Lower bounds from spin-reflection positivity for an 11-site piece of the square lattice in the Hubbard model

The sites, with one orbital each, lie on a square grid:

 1       2   3
 4   5   6   7   8
     9  10  11

The 13 nearest-neighbour bonds are 2–3, 4–5–6–7–8, 9–10–11, 1–4, 2–6, 3–7, 5–9, 6–10 and 7–11. The Hamiltonian is H = −t Σ hᵢⱼ + U Σ nᵢ↑nᵢ↓, where hᵢⱼ = Σσ (c†ᵢσ cⱼσ + h.c.) hops along a bond. Here t = 1 and U = 2, so energies are in units of t.

E(M) is the lowest energy of this finite lattice model with 11 electrons and Sᶻ = M, that is, with total spin at least M. We certify these energies and the spin gap.

Bounds are rounded outwards (lower ones down, upper ones up), unless marked ≈. Differences and percentages come from the printed numbers, and errors marked < are rounded up.

Sites 3, 4, 6, 8, 9 and 11 form one sublattice, against five in the other, and we start from half the difference, M = 1/2. Exchange particles and holes for the down spins, with a sign on one sublattice. A state becomes a 462×462 matrix W, indexed by the occupations a of six up electrons and b of six down holes. H acts as L(W) = TW + WT + D∘W, where T is the spinless hopping, ∘ multiplies entries, and D(a, b) = 12 − 2a·b. The cross term is minus a Gram matrix.

Replacing a Hermitian W by |W| can't raise that term and changes no other, so some lowest state has W₀ ⪰ 0 (Lieb). If W ≻ 0 and L(W) ⪰ eW, then E(1/2) tr(W₀W) = tr(W₀L(W)) ≥ e tr(W₀W). This matrix form of Barta's bound needs only 462×462 factorizations for 213,444 amplitudes. The one-electron levels are ±2.7797, ±1.7137, ±1.1936, ±0.8918, ±0.3416 and 0. W = 1 has L(W) = 2T, so the lowest six give e ≈ 2×(−6.9204) = −13.8408. The best determinant found gives −8.74279 and a converged Lanczos vector −9.38558. Errors below are measured from the latter, as shares of the correlation energy between the two, 0.64279.

The matrix exp(−βT) is a projected spin-density-wave state, and multiplying its entries by exp(−gD), a Gutzwiller factor, keeps it positive. With tr W² = 1 and δ = 10⁻⁷ added to the diagonal, the largest e and the Rayleigh quotient bracket E(1/2) (a dash is below −100):

β | g = 0 | g = 0.05 | g = 0.1 | g = 0.2 | g = 0.3
0.3 | [−11.2, −6.2] | [−11.3, −5.8] | [−11.5, −5.5] | [−11.8, −4.7] | [−12.1, −4.0]
0.5 | [−10.5, −7.8] | [−10.5, −7.6] | [−10.7, −7.3] | [−11.0, −6.6] | [−11.4, −5.8]
0.7 | [−32, −8.54] | [−11.2, −8.47] | [−10.13, −8.3] | [−10.5, −7.7] | [−10.9, −7.0]
1.5 | [–, −8.79] | [−41, −9.02] | [−17.3, −9.15] | [−10.12, −9.12] | [−10.21, −8.72]
3 | [–, −8.60] | [−59, −8.91] | [−29, −9.12] | [−18.8, −9.26] | [−16.1, −9.03]
10 | [–, −8.51] | [–, −8.83] | [–, −9.06] | [–, −9.22] | [−99, −9.03]

The best lower bound here, at β = 1.5 and g = 0.2, errs by 114%, and the best upper bound, at β = 3 and g = 0.2, by 20%. The latter state's own lower bound is worse than that of W = 1. Lanczos vectors grown from W = 1 needn't be positive, so δ is tuned for their lower bounds.

steps | least eigenvalue of W | δ | E(1/2) ≥ | error | E(1/2) ≤ | error
4 | −0.03 | 0.1 | −11.31 | 299% | −7.770 | 251%
8 | −0.008 | 0.1 | −10.10 | 111% | −9.156 | 36%
12 | −0.004 | 0.1 | −11.10 | 267% | −9.333 | 8.2%
16 | −0.002 | 0.03 | −10.92 | 239% | −9.374 | 1.8%
24 | −10⁻⁴ | 0.001 | −9.58 | 30% | −9.38550 | 0.012%
32 | 9×10⁻⁷ | 10⁻⁴ | −9.429 | 6.8% | −9.38558 | <0.002%

After 99 Lanczos steps, W's eigenvalues begin 0.882, 0.262, 0.193, 0.164 and 0.146. With δ = 10⁻⁷ it proves −9.38561 ≤ E(1/2) ≤ −9.38558, in 0.8 s. Other sectors go the same way.

M | size of W | free electrons | E(M) ≥ | E(M) ≤ | E(M) − E(M − 1)
1/2 | 462 | −13.8408 | −9.3857 | −9.3855 | –
3/2 | 330 | −13.1576 | −8.9346 | −8.9344 | [0.4509, 0.4513]
5/2 | 165 | −11.3740 | −7.7920 | −7.7919 | [1.1424, 1.1427]
7/2 | 55 | −8.9868 | −6.2529 | −6.2528 | [1.5390, 1.5392]
9/2 | 11 | −5.5594 | −3.9802 | −3.9801 | [2.2726, 2.2728]
11/2 | 1 | 0.0000 | 0.0000 | 0.0000 | [3.9801, 3.9802]

So the ground state is a doublet, and the lowest state of higher spin is 0.4509 to 0.4513 above it, against 0.6832 for free electrons.